A sum of squares for the XY model on a graph of six sites and nine bonds

Each site has a spin ½ with Pauli matrices X, Y, Z, and a string is a product of these. Enclose the lowest eigenvalue E₀ of
  (a) H = −3X₁X₂ − 3X₂X₃ − 3X₂X₄ − 3X₂X₅ − 3X₂X₆ − 3X₃X₄ − 3X₃X₆ − 3X₄X₅ − 3X₅X₆ + 2Y₁Y₂ + 2Y₂Y₃ + 2Y₂Y₄ + 2Y₂Y₅ + 2Y₂Y₆ + 2Y₃Y₄ + 2Y₃Y₆ + 2Y₄Y₅ + 2Y₅Y₆
  (b) H = X₁X₂ + X₂X₃ + X₂X₄ + X₂X₅ + X₂X₆ + X₃X₄ + X₃X₆ + X₄X₅ + X₅X₆ − 2Y₁Y₂ − 2Y₂Y₃ − 2Y₂Y₄ − 2Y₂Y₅ − 2Y₂Y₆ − 2Y₃Y₄ − 2Y₃Y₆ − 2Y₄Y₅ − 2Y₅Y₆

Bounds are rounded outwards (lower ones down, upper ones up). Unless stated otherwise, percentages come from the rounded numbers as printed.

(a) Giving each term its own lowest eigenvalue, E₀ ≥ −45. The aim is to write the energy as a constant plus squares A†A, whose means cannot be negative. H is unchanged by the site permutations (3 4 5 6) and (3 5). Average the ground state over the group that these generate, and write ≃ between operators that then have equal means. Then H ≃ −3X₁X₂ − 12X₂X₃ − 12X₃X₄ + 2Y₁Y₂ + 8Y₂Y₃ + 8Y₃Y₄. In A†A, two strings with real coefficients leave a cross term only if they commute, and a relative factor i reverses that. Take
  A₁ = 3 + 10Y₂Y₃ + 10Y₃Y₄ − 2Y₅Y₆ + 9iX₁Z₂Y₃ + 6iX₂Y₃Z₄
    A₁†A₁ = 330 + 60Y₂Y₃ + 60Y₃Y₄ − 12Y₅Y₆ + 200Y₂Y₄ − 40Y₂Y₃Y₅Y₆ − 180X₁X₂ + 120Z₂Z₄ − 40Y₃Y₄Y₅Y₆ − 120X₂X₄ ≃ 330 + 260Y₂Y₃ + 48Y₃Y₄ − 40Y₂Y₃Y₄Y₅ − 180X₁X₂ + 120Z₂Z₃ − 40Y₃Y₄Y₅Y₆ − 120X₂X₃
  A₂ = 9 − 8X₅X₆ + Y₂Y₅ + Y₂Y₆ + 2Y₃Y₆ + 2Y₄Y₅
    A₂² = 155 − 144X₅X₆ + 18Y₂Y₅ + 18Y₂Y₆ + 36Y₃Y₆ + 36Y₄Y₅ + 2Y₅Y₆ + 4Y₂Y₃Y₅Y₆ + 4Y₂Y₄ + 4Y₂Y₃ + 4Y₂Y₄Y₅Y₆ + 8Y₃Y₄Y₅Y₆ ≃ 155 − 144X₃X₄ + 44Y₂Y₃ + 74Y₃Y₄ + 8Y₂Y₃Y₄Y₅ + 8Y₃Y₄Y₅Y₆
  A₃ = 10X₂ − 10X₆ + 2iY₁Z₂ + iY₂Z₃ + iY₂Z₅ + iZ₄Y₅ − iY₅Z₆
    A₃†A₃ = 208 − 200X₂X₆ + 40Y₁Y₂ − 20Z₂Z₃ − 20Z₂Z₅ + 20Y₅Y₆ + 4Y₁Z₂Z₄Y₅ − 4Y₁Z₂Y₅Z₆ + 2Z₃Z₅ + 2Y₂Z₃Z₄Y₅ − 2Y₂Z₃Y₅Z₆ − 2Z₄Z₆ ≃ 208 − 200X₂X₃ + 40Y₁Y₂ − 40Z₂Z₃ + 20Y₃Y₄
Let W = A₁†A₁ + 5A₂² + 3A₃†A₃, and compare it with the energy term by term:
operator | coefficient in W | in 60H
X₁X₂ | −180 | −180
X₂X₃ | −120 + 3·(−200) = −720 | −720
X₃X₄ | 5·(−144) = −720 | −720
Y₁Y₂ | 3·40 = 120 | 120
Y₂Y₃ | 260 + 5·44 = 480 | 480
Y₃Y₄ | 48 + 5·74 + 3·20 = 478 | 480
Y₂Y₃Y₄Y₅ | −40 + 5·8 = 0 | 0
Z₂Z₃ | 120 + 3·(−40) = 0 | 0
Y₃Y₄Y₅Y₆ | −40 + 5·8 = 0 | 0
1 | 330 + 5·155 + 3·208 = 1729 | 0
So 60H ≃ W − 1729 + 2Y₃Y₄. As ⟨W⟩ ≥ 0 and no string's mean exceeds 1 in size, E₀ ≥ (−1729 − 2)/60 = −28.85.

For an upper bound, take these blocks side by side (unnormalized, with Z = 1 on ↑):
  7|↑↑↑⟩ + 6|↑↑↓⟩ + 5|↑↓↑⟩ + 6|↑↓↓⟩ + 6|↓↑↑⟩ + 5|↓↑↓⟩ + 6|↓↓↑⟩ + 7|↓↓↓⟩ on sites 1, 2 and 6, with ⟨X₂⟩ = 71/73, ⟨Y₂⟩ = ⟨Y₆⟩ = 0, ⟨X₆⟩ = ⟨X₁X₂⟩ = ⟨X₂X₆⟩ = 72/73, ⟨Y₁Y₂⟩ = ⟨Y₂Y₆⟩ = −12/73
  6|↑↑↑⟩ + 5|↑↑↓⟩ + 4|↑↓↑⟩ + 5|↑↓↓⟩ + 5|↓↑↑⟩ + 4|↓↑↓⟩ + 5|↓↓↑⟩ + 6|↓↓↓⟩ on sites 3, 4 and 5, with ⟨X₃⟩ = ⟨X₅⟩ = ⟨X₃X₄⟩ = ⟨X₄X₅⟩ = 50/51, ⟨Y₃⟩ = ⟨Y₄⟩ = ⟨Y₅⟩ = 0, ⟨X₄⟩ = 49/51, ⟨Y₃Y₄⟩ = ⟨Y₄Y₅⟩ = −10/51
A term's mean is the product of its parts' means in the blocks. This gives ⟨H⟩ = −3·(72/73) − 3·(71/73)·(50/51) − 3·(71/73)·(49/51) − 3·(71/73)·(50/51) − 3·(72/73) − 3·(50/51) − 3·(50/51)·(72/73) − 3·(50/51) − 3·(50/51)·(72/73) + 2·(−12/73) + 2·(−12/73) + 2·(−10/51) + 2·(−10/51) ≤ −27.5683.

Hence −28.85 ≤ E₀ ≤ −27.5683, a gap of 4.6% of the trial energy's depth below the spectrum's mean (at 0). Numerically (uncertified) E₀ ≈ −28.2880, so the upper bound has 56% of the slack. Of the unrounded lower bound's slack in the ground state, in shares rounded to add up, the squares in turn hold 43%, 17%, 35%, and the leftover terms 5%.

(b) Term by term, E₀ ≥ −27. Average as before. Then H ≃ X₁X₂ + 4X₂X₃ + 4X₃X₄ − 2Y₁Y₂ − 8Y₂Y₃ − 8Y₃Y₄. Take
  A₁ = 4X₂X₃ + 2X₃X₄ − X₅X₆ − 4iY₁Z₂X₃ − 2iY₂X₃Z₄
    A₁†A₁ = 41 + 16X₂X₄ − 8X₂X₃X₅X₆ − 32Y₁Y₂ + 16Z₂Z₄ − 4X₃X₄X₅X₆ − 8Y₂Y₄ ≃ 41 + 16X₂X₃ − 8X₂X₃X₄X₅ − 32Y₁Y₂ + 16Z₂Z₃ − 4X₃X₄X₅X₆ − 8Y₂Y₃
  A₂ = 5 + X₂X₃ + X₂X₄ + X₃X₆ + X₄X₅ − 5Y₃Y₄
    A₂² = 54 + 10X₂X₃ + 10X₂X₄ + 10X₃X₆ + 10X₄X₅ − 50Y₃Y₄ + 2X₃X₄ + 2X₂X₆ + 2X₂X₃X₄X₅ + 2X₂X₃X₄X₆ + 2X₂X₅ + 2X₃X₄X₅X₆ ≃ 54 + 24X₂X₃ + 22X₃X₄ − 50Y₃Y₄ + 4X₂X₃X₄X₅ + 2X₃X₄X₅X₆
  A₃ = X₃X₆ − 4iX₁Z₂Y₃ + 4iX₁Z₂Y₄
    A₃†A₃ = 33 + 8X₁Z₂Z₃X₆ − 32Y₃Y₄ ≃ 33 + 8X₁Z₂Z₃X₄ − 32Y₃Y₄
  A₄ = 6Y₂ − 7Y₄ − iX₁Z₂ − iX₂Z₃ + iX₃Z₄
    A₄†A₄ = 88 − 84Y₂Y₄ + 12X₁X₂ − 12Z₂Z₃ + 14X₃X₄ − 2X₁Z₂X₃Z₄ ≃ 88 − 84Y₂Y₃ + 12X₁X₂ − 12Z₂Z₃ + 14X₃X₄ − 2X₁Z₂Z₃X₄
Let W = 3A₁†A₁ + 6A₂² + A₃†A₃ + 4A₄†A₄:
operator | in W | in 48H
X₁X₂ | 4·12 = 48 | 48
X₂X₃ | 3·16 + 6·24 = 192 | 192
X₃X₄ | 6·22 + 4·14 = 188 | 192
Y₁Y₂ | 3·(−32) = −96 | −96
Y₂Y₃ | 3·(−8) + 4·(−84) = −360 | −384
Y₃Y₄ | 6·(−50) − 32 = −332 | −384
X₂X₃X₄X₅ | 3·(−8) + 6·4 = 0 | 0
Z₂Z₃ | 3·16 + 4·(−12) = 0 | 0
X₃X₄X₅X₆ | 3·(−4) + 6·2 = 0 | 0
X₁Z₂Z₃X₄ | 8 + 4·(−2) = 0 | 0
1 | 3·41 + 6·54 + 33 + 4·88 = 832 | 0
So 48H ≃ W − 832 + 4X₃X₄ − 24Y₂Y₃ − 52Y₃Y₄. Thus E₀ ≥ (−832 − 4 − 24 − 52)/48 = −19.

For an upper bound, take these blocks side by side:
  |↑⟩ + i|↓⟩ on site 1, with ⟨X₁⟩ = 0, ⟨Y₁⟩ = 1
  6|↑↑↑⟩ + 5i|↑↑↓⟩ + 5i|↑↓↑⟩ − 5|↑↓↓⟩ + 5i|↓↑↑⟩ − 5|↓↑↓⟩ − 5|↓↓↑⟩ − 6i|↓↓↓⟩ on sites 2, 5 and 6, with ⟨X₂⟩ = ⟨X₅⟩ = ⟨X₆⟩ = 0, ⟨Y₂⟩ = ⟨Y₅⟩ = ⟨Y₆⟩ = ⟨Y₂Y₅⟩ = ⟨Y₂Y₆⟩ = ⟨Y₅Y₆⟩ = 110/111, ⟨X₂X₅⟩ = ⟨X₂X₆⟩ = ⟨X₅X₆⟩ = −10/111
  |↑↑⟩ + i|↑↓⟩ + i|↓↑⟩ − |↓↓⟩ on sites 3 and 4, with ⟨X₃⟩ = ⟨X₄⟩ = ⟨X₃X₄⟩ = 0, ⟨Y₃⟩ = ⟨Y₄⟩ = ⟨Y₃Y₄⟩ = 1
This gives ⟨H⟩ = −10/111 − 10/111 − 10/111 − 2·(110/111) − 2·(110/111) − 2·(110/111) − 2·(110/111) − 2·(110/111) − 2 − 2·(110/111) − 2·(110/111) − 2·(110/111) = −2012/111 ≤ −18.1261.

Hence −19 ≤ E₀ ≤ −18.1261, a gap of 4.8% of the trial energy's depth below the spectrum's mean (at 0). Numerically E₀ ≈ −18.4797, so the lower bound has 60% of the slack. The squares hold 13%, 24%, 3%, 38%, and the leftover terms 22%.